Uncertainty principles compared for a quadratic potential with a 1/r³ core in five dimensions

(a) A particle in five dimensions has H = −∇² + V with V = r²/4 + 1/(2r³) (ħ²/2m = 1). E₀ is its lowest energy. Find which inequalities for the kinetic energy T bound E₀, and how well.
(b) As in (a), with V = r²/4 + 9/r³.

Bounds are rounded outwards (lower ones down, upper ones up). Gaps and percentages come from the rounded numbers as printed.

(a) The ground state has no node, so work among radial states. Here ∇²ψ = ψ″ + 4ψ′/r, with weight r⁴.

The radial field r^q has divergence (q + 4)r^(q − 1), so Cauchy–Schwarz gives 4T⟨r^(2q)⟩ ≥ (q + 4)²⟨r^(q − 1)⟩². The power means ⟨r^k⟩^(1/k) grow with k.

Hardy, q = −1. T ≥ (9/4)⟨1/r²⟩, so H ≥ U = r²/4 + 9/(4r²) + 1/(2r³), and
  r³(U − 79/50) = r⁵/4 − 79r³/50 + 9r/4 + 1/2 = (r − 9/5)²(r³/4 + 9r²/10 + 17r/20 + 18/125) + 9r/625 + 209/6250 ≥ 0
gives E₀ ≥ 79/50 = 1.58.

Coulomb, q = 0. With s = 1/⟨1/r⟩, T ≥ 4/s², while ⟨r²⟩ ≥ s² and ⟨1/r³⟩ ≥ 1/s³. So ⟨H⟩ ≥ F = s²/4 + 4/s² + 1/(2s³), and
  s³(F − 51/25) = s⁵/4 − 51s³/25 + 4s + 1/2 = s(s − 41/20)²(s²/4 + 41s/40 + 1779/1600) + (2009/8000)(s − 7/5)² + 19517s/640000 + 1559/200000 ≥ 0
gives E₀ ≥ 51/25 = 2.04.

Heisenberg, q = 1. With s = √⟨r²⟩, T ≥ 25/(4s²), while ⟨r²⟩ = s² and ⟨1/r³⟩ ≥ 1/s³. So ⟨H⟩ ≥ F = s²/4 + 25/(4s²) + 1/(2s³), and
  s³(F − 101/40) = s⁵/4 − 101s³/40 + 25s/4 + 1/2 = s(s − 9/4)²(s²/4 + 9s/8 + 407/320) + (9/320)(s − 4)² + 37s/1024 + 1/20 ≥ 0
gives E₀ ≥ 101/40 = 2.525.

Upper bound. The mean energy of any trial state is at least E₀. Take ψ = φ = r² e^(−2r), so that ψ′/φ = 2/r − 2. Averaging over the normalized φ², ⟨rⁿ⁺¹⟩/⟨rⁿ⟩ = (n + 9)/4, so ⟨1/r³⟩ = 4/21, ⟨1/r²⟩ = 2/7, ⟨1/r⟩ = 1/2 and ⟨r²⟩ = 45/8. Then
  kinetic = ⟨4 − 8/r + 4/r²⟩ = 4 − 4 + 8/7 = 8/7
  potential = ⟨r²/4 + 1/(2r³)⟩ = 45/32 + 2/21 = 1009/672
and E₀ ≤ 8/7 + 1009/672 = 1777/672 < 2.645.

A more flexible state does better. Take ψ = (1 − r/6)φ with φ = r^(3/2) e^(−3r/2), so that ψ′/φ = r/4 − 23/12 + 3/(2r). Averaging over the normalized φ², ⟨rⁿ⁺¹⟩/⟨rⁿ⟩ = (n + 8)/3, so ⟨1/r³⟩ = 9/70, ⟨1/r²⟩ = 3/14, ⟨1/r⟩ = 3/7, ⟨r⟩ = 8/3, ⟨r²⟩ = 8, ⟨r³⟩ = 80/3 and ⟨r⁴⟩ = 880/9. Then
  norm = ⟨r²/36 − r/3 + 1⟩ = 2/9 − 8/9 + 1 = 1/3
  kinetic = ⟨r²/16 − 23r/24 + 637/144 − 23/(4r) + 9/(4r²)⟩ = 1/2 − 23/9 + 637/144 − 69/28 + 27/56 = 389/1008
  potential = ⟨r⁴/144 − r³/12 + r²/4 + 1/(72r) − 1/(6r²) + 1/(2r³)⟩ = 55/81 − 20/9 + 2 + 1/168 − 1/28 + 9/140 = 11143/22680
and E₀ ≤ (389/1008 + 11143/22680)/(1/3) = 39791/15120 < 2.632.

So 2.525 ≤ E₀ ≤ 2.632, a gap of 5.4% of the zero-point energy (1.97). Numerically (uncertified) E₀ ≈ 2.6155. On the same scale the lower bounds 1.580, 2.040 and 2.525 miss it by 53%, 29% and 4.6%, and the upper bounds 2.645 and 2.632 by 1.5% and 0.84%.

(b) Hardy, q = −1. T ≥ (9/4)⟨1/r²⟩, so H ≥ U = r²/4 + 9/(4r²) + 9/r³, and
  r³(U − 37/15) = r⁵/4 − 37r³/15 + 9r/4 + 9 = r(r − 7/3)²(r²/4 + 7r/6 + 97/60) + (161/135)(r − 1769/644)² + 479/347760 ≥ 0
gives E₀ ≥ 37/15 > 2.466.

Coulomb, q = 0. With s = 1/⟨1/r⟩, T ≥ 4/s², while ⟨r²⟩ ≥ s² and ⟨1/r³⟩ ≥ 1/s³. So ⟨H⟩ ≥ F = s²/4 + 4/s² + 9/s³, and
  s³(F − 277/100) = s⁵/4 − 277s³/100 + 4s + 9 = s(s − 5/2)²(s²/4 + 5s/4 + 767/400) + (71/40)(s − 9/4)² + s/320 + 9/640 ≥ 0
gives E₀ ≥ 277/100 = 2.77.

Heisenberg, q = 1. With s = √⟨r²⟩, T ≥ 25/(4s²), while ⟨r²⟩ = s² and ⟨1/r³⟩ ≥ 1/s³. So ⟨H⟩ ≥ F = s²/4 + 25/(4s²) + 9/s³, and
  s³(F − 78/25) = s⁵/4 − 78s³/25 + 25s/4 + 9 = s(s − 13/5)²(s²/4 + 13s/10 + 39/20) + (169/125)(s − 1733/676)² + 38711/338000 ≥ 0
gives E₀ ≥ 78/25 = 3.12.

Upper bound. Take ψ = φ = r^(11/2) e^(−3r), so that ψ′/φ = 11/(2r) − 3. Averaging over the normalized φ², ⟨rⁿ⁺¹⟩/⟨rⁿ⟩ = (n + 16)/6, so ⟨1/r³⟩ = 36/455, ⟨1/r²⟩ = 6/35, ⟨1/r⟩ = 2/5 and ⟨r²⟩ = 68/9. Then
  kinetic = ⟨9 − 33/r + 121/(4r²)⟩ = 9 − 66/5 + 363/70 = 69/70
  potential = ⟨r²/4 + 9/r³⟩ = 17/9 + 324/455 = 10651/4095
and E₀ ≤ 69/70 + 10651/4095 = 5875/1638 < 3.587.

So 3.120 ≤ E₀ ≤ 3.587, a gap of 31% of the zero-point energy (1.52). Numerically (uncertified) E₀ ≈ 3.5724. On the same scale the lower bounds 2.466, 2.770 and 3.120 miss it by 73%, 53% and 30%, and the upper by 0.96%.